Intermediate Hamiltonians for a Green–Sellin–Zachor potential

In the continuum in three dimensions, H = −½∇² + V(r) in atomic units, with V(r) = −(1 + 12/(1 + 1.5(e^(2r) − 1)))/r. Bound the lowest level E with ℓ = 2 and with ℓ = 3, by splitting off a solvable Coulomb Hamiltonian H₀ and projecting the rest on N functions. Errors, in brackets, are relative to the binding energy.

Bounds are rounded outwards (lower ones down, upper ones up), and the Sturmians' κ and Z in the safe direction. Errors come from the printed numbers.

Write H = H₀ + W with W > 0. By Cauchy–Schwarz, W ≥ Σ|i⟩(B⁻¹)ᵢⱼ⟨j| for any N functions, where Bᵢⱼ = ⟨i|1/W|j⟩. Bazley takes H₀'s lowest eigenstates, so the levels are bounded below by those of an N×N matrix, but capped at the first level of H₀ that is left out. Ritz's upper bound uses ⟨i|W|j⟩ in place of B⁻¹. Integrals and eigenvalues are enclosed in interval arithmetic, and errors are measured from the middle of a validated node count's interval. The tables give that matrix's lowest eigenvalue, the cap, and the resulting bounds.

For ℓ = 2, −0.0558331 < E < −0.0558330, and the next level is between −0.03142 and −0.03141. The base potential −13/r leaves W = 12(1 − 2/(3e^(2r) − 1))/r. H₀'s levels begin −169/18, −169/32 and −3.38, and its first two reduced radial functions are r³e^(−13r/3) and (1 − 13r/12)r³e^(−13r/4). In the first, ⟨1/W⟩ ≈ 0.0790766, whose inverse 12.6460 replaces ⟨W⟩ ≈ 13.5487. For N = 2, with normalized functions, B ≈ [[0.0790766, −0.0187317], [−0.0187317, 0.139785]] and B⁻¹ ≈ [[13.0605, 1.75016], [1.75016, 7.38837]].
N | matrix's lowest | cap | lower | Ritz | lower, next level
1 | 3.257 | −169/32 | −5.29 (9370%) | 4.16 (7550%) | −5.29 (16700%)
2 | 0.972 | −3.38 | −3.38 (5950%) | 1.15 (2160%) | −3.38 (10700%)
3 | 0.3429 | −169/72 | −2.35 (4110%) | 0.405 (825%) | −2.35 (7380%)
4 | 0.1054 | −169/98 | −1.73 (3000%) | 0.129 (331%) | −1.73 (5410%)
6 | −0.02950 | −169/162 | −1.044 (1770%) | −0.0256 (54%) | −1.05 (3240%)
The cap sets the lower bound on E at N = 1, 2, 3, 4 and 6.

Bound Coulomb states are not complete, but the Sturmians Sₙ, which are r³ e^(−κr) times Laguerre polynomials orthonormal in the weight 1/r, are. With a base −Z/r, they make H₀ + ½κ² diagonal, with entries κ(n + 3) − Z for n = 0, 1, …. Projecting W on Sₙ/r then proves E ≥ −½κ² if that diagonal plus B⁻¹ is positive, and no omitted entry is negative. Any Z ≥ 13 keeps W positive, and Z is taken about as large as the omitted entries allow. The Ritz column uses its own κ, at which −½κ² is its result. For N = 1, κ = 3.25 and Z = 13 give the entries −3.25 and 0, and B⁻¹ ≈ 10.0424 lifts the first to 6.8. For N = 2, κ = 2.6 and Z = 13 give the entries −5.2, −2.6 and 0. Then B ≈ [[0.09397864, 0.008649407], [0.008649407, 0.09585953]], and the sum [[5.52982, −0.968152], [−0.968152, 7.91929]] has determinant 43.
N | κ | Z | lower | Sturmian Ritz | time
1 | 3.25 | 13 | −5.29 (9370%) | −0.055774 (0.11%) | 70 ms
2 | 2.6 | 13 | −3.38 (5950%) | −0.055781 (0.093%) | 0.2 s
3 | 2.17 | 13 | −2.36 (4130%) | −0.055784 (0.088%) | 0.4 s
4 | 1.86 | 13 | −1.73 (3000%) | −0.055791 (0.075%) | 0.4 s
6 | 1.45 | 13 | −1.052 (1780%) | −0.055801 (0.057%) | 0.7 s
From below, these Sturmians don't beat the best result with six bound states.

For ℓ = 3, −0.0312513218 < E < −0.0312513217, and the next level is between −0.02001 and −0.02000. With the base −13/r, H₀'s levels begin −169/32, −3.38 and −169/72, and its first two reduced radial functions are r⁴e^(−13r/4) and (1 − 13r/20)r⁴e^(−13r/5). In the first, ⟨1/W⟩ ≈ 0.1214275, whose inverse 8.23537 replaces ⟨W⟩ ≈ 8.93887. For N = 2, with normalized functions, B ≈ [[0.1214275, −0.03173312], [−0.03173312, 0.2044457]] and B⁻¹ ≈ [[8.58354, 1.33230], [1.33230, 5.09807]].
N | matrix's lowest | cap | lower | Ritz | lower, next level
1 | 2.954 | −3.38 | −3.38 (10700%) | 3.66 (11800%) | −3.38 (16800%)
2 | 0.9602 | −169/72 | −2.35 (7420%) | 1.14 (3750%) | −2.35 (11600%)
3 | 0.3722 | −169/98 | −1.73 (5440%) | 0.431 (1480%) | −1.73 (8550%)
4 | 0.1499 | −169/128 | −1.33 (4160%) | 0.173 (654%) | −1.33 (6550%)
6 | 0.01016 | −0.845 | −0.845 (2600%) | 0.0149 (148%) | −0.845 (4120%)
The cap sets the lower bound on E at N = 1, 2, 3, 4 and 6.

With Sturmians, the entries are κ(n + 4) − Z. For N = 1, κ = 2.6 and Z = 13 give the entries −2.6 and 0, and B⁻¹ ≈ 11.3386 lifts the first to 8.7. For N = 2, κ = 2.17 and Z = 13 give the entries −4.32, −2.15 and 0.02. Then B ≈ [[0.0863837, 0.00291991], [0.00291991, 0.0875775]], and the sum [[7.26932, −0.386398], [−0.386398, 9.28134]] has determinant 67.
N | κ | Z | lower | Sturmian Ritz | time
1 | 2.6 | 13 | −3.38 (10700%) | −0.031251277 (0.00014%) | 0.1 s
2 | 2.17 | 13 | −2.36 (7450%) | −0.031251277 (0.00014%) | 0.2 s
3 | 1.86 | 13 | −1.73 (5440%) | −0.031251277 (0.00014%) | 0.3 s
4 | 1.63 | 13 | −1.33 (4160%) | −0.031251280 (0.00013%) | 0.5 s
6 | 1.3 | 13 | −0.845 (2600%) | −0.031251282 (0.00013%) | 1 s
From below, these Sturmians don't beat the best result with six bound states.